Free energy of a mixed-spin Heisenberg cluster of five sites

Quantum spins a, b, c of size 1/2 and d, e of size 5/2 have H = ΣJ S·S′ = a·b + a·d + a·e + b·d + b·e + c·d + c·e + d·e. With ħ and Boltzmann's constant 1, bound F = −T ln Z at T = 3.

Bounds are rounded outwards (lower ones down, upper ones up), and the gaps between them come from the printed numbers.

There are 2³ × 6² = 288 states. With X = S(S + 1) = 3/4 and 35/4, the means mₙ of Hⁿ over them are m₁ = 0, m₂ = ΣJ²XX′/3 = ((3/4)² + 6×(3/4)×(35/4) + (35/4)²)/3 = 233/6 and, with five triangles, abd, abe, ade, bde and cde, m₃ = (2/3)ΣΠ(JX) − ΣJ³XX′/6 = (2/3)(2×315/64 + 3×3675/64) − (233/2)/6 = 9791/96. Exact integer traces give the next ones as 341131/96, 9263935/384, 61481639/128, 2535291577/512.

Adding angular momenta, b·(a + d + e) ≥ −13/4, (a·d + a·e + d·e) ≥ −35/4 and c·(d + e) ≥ −3, so H ≥ −15. Parallel spins give the ceiling 14.

Z/288 is the mean over the spectrum of φ(x) = exp(−(1/3)x), whose derivatives alternate in sign. A Gauss, Radau or Lobatto rule replaces the spectrum by a few weighted nodes with the same first K moments. It fixes none, one or both of those two ends as nodes, and the others are the roots of an orthogonal polynomial. By Hermite's remainder it overestimates Z if it has a node at −15, and otherwise underestimates it.
K = 2: Radau gives (233/1583) φ(−15) + 0.8528 φ(233/90) ≈ 21.84 + 0.36, so F ≥ −26.290.
   Radau gives 0.83463 φ(−233/84) + (233/1409) φ(14) ≈ 2.1040 + 0.0016, so F ≤ −19.222.
K = 3: Lobatto gives 0.066438 φ(−15) + 0.81451 φ(−0.8227) + 0.11905 φ(14) ≈ 9.860 + 1.072 + 0.001, so F ≥ −24.165.
   Gauss, from the roots of 11184x² − 29373x − 434312, gives 0.60310 φ(−5.0553) + 0.3969 φ(7.682) ≈ 3.2525 + 0.0307, so F ≤ −20.555.
K = 4: Radau, from the roots of x² − 5.670x − 30.95, gives 0.0282355 φ(−15) + 0.6726 φ(−3.409) + 0.2992 φ(9.079) ≈ 4.1905 + 2.0954 + 0.0145, so F ≥ −22.511.
   Radau, from the roots of x² + 2.696x − 24.07, gives 0.4385 φ(−6.436) + 0.4911 φ(3.740) + 0.07041 φ(14) ≈ 3.747 + 0.141 + 0.001, so F ≤ −21.063.
K = 5: Lobatto, from the roots of x² + 0.58365x − 25.807, gives 0.010449 φ(−15) + 0.5070 φ(−5.380) + 0.4207 φ(4.797) + 0.06187 φ(14) ≈ 1.5508 + 3.0468 + 0.0850 + 0.0006, so F ≥ −21.621.
   Gauss, from the roots of x³ − 6.0936x² − 75.501x + 134.64, gives 0.35155 φ(−7.1344) + 0.50275 φ(1.627) + 0.14570 φ(11.60) ≈ 3.7914 + 0.2923 + 0.0030, so F ≤ −21.212.
K = 6: Radau, from the roots of x³ − 8.9664x² − 59.211x + 223.57, gives 0.0052888 φ(−15) + 0.42426 φ(−6.2456) + 0.45662 φ(2.910) + 0.11383 φ(12.30) ≈ 0.785 + 3.402 + 0.173 + 0.002, so F ≥ −21.408.
   Radau, from the roots of x³ + 2.4108x² − 52.571x − 70.050, gives 0.24831 φ(−7.9276) + 0.4349 φ(−1.297) + 0.2647 φ(6.814) + 0.05209 φ(14) ≈ 3.4884 + 0.6701 + 0.0273 + 0.0005, so F ≤ −21.284.

Twenty traces took 0.02 s. Gaps are relative to −T ln 288 − F, which is 4.31 at the last row's midpoint, and K = 11 is skipped.
K | F ≥ | F ≤ | gap
6 | −21.408 | −21.284 | 2.9%
7 | −21.314 | −21.294 | 0.46%
8 | −21.3043 | −21.2992 | 0.12%
9 | −21.30004 | −21.29958 | 0.011%
10 | −21.299843 | −21.299742 | 0.0023%
12 | −21.2997561 | −21.2997544 | 3.9×10⁻⁵%
For the lower bound at K = 6, the bond-by-bond floor −20 gives −21.535, and the floor −10.01 from a certified diagonalization gives −21.331.

The susceptibility has χT = tr M²e^(−H/T)/Z, with M = ΣSᶻ. The same rules bound that trace, on the spectrum weighted by M², and it is divided by the opposite bound on Z. The mean of M² over all states is ΣX/3 = 79/12, that of M²H is (2/9)ΣJXX′ = 233/9, and higher powers of H give 5225/16, 3532777/1152, 15388673/384, 2239572121/4608. With K = 12:
T | F ≥ | F ≤ | χT ≥ | χT ≤
12 | −69.439 | −69.438 | 4.711 | 4.712
6 | −36.649 | −36.648 | 3.429 | 3.430
3 | −21.300 | −21.299 | 2.070 | 2.071
3/2 | −14.520 | −14.518 | 1.121 | 1.125
3/4 | −11.91 | −11.68 | 0.44 | 1.25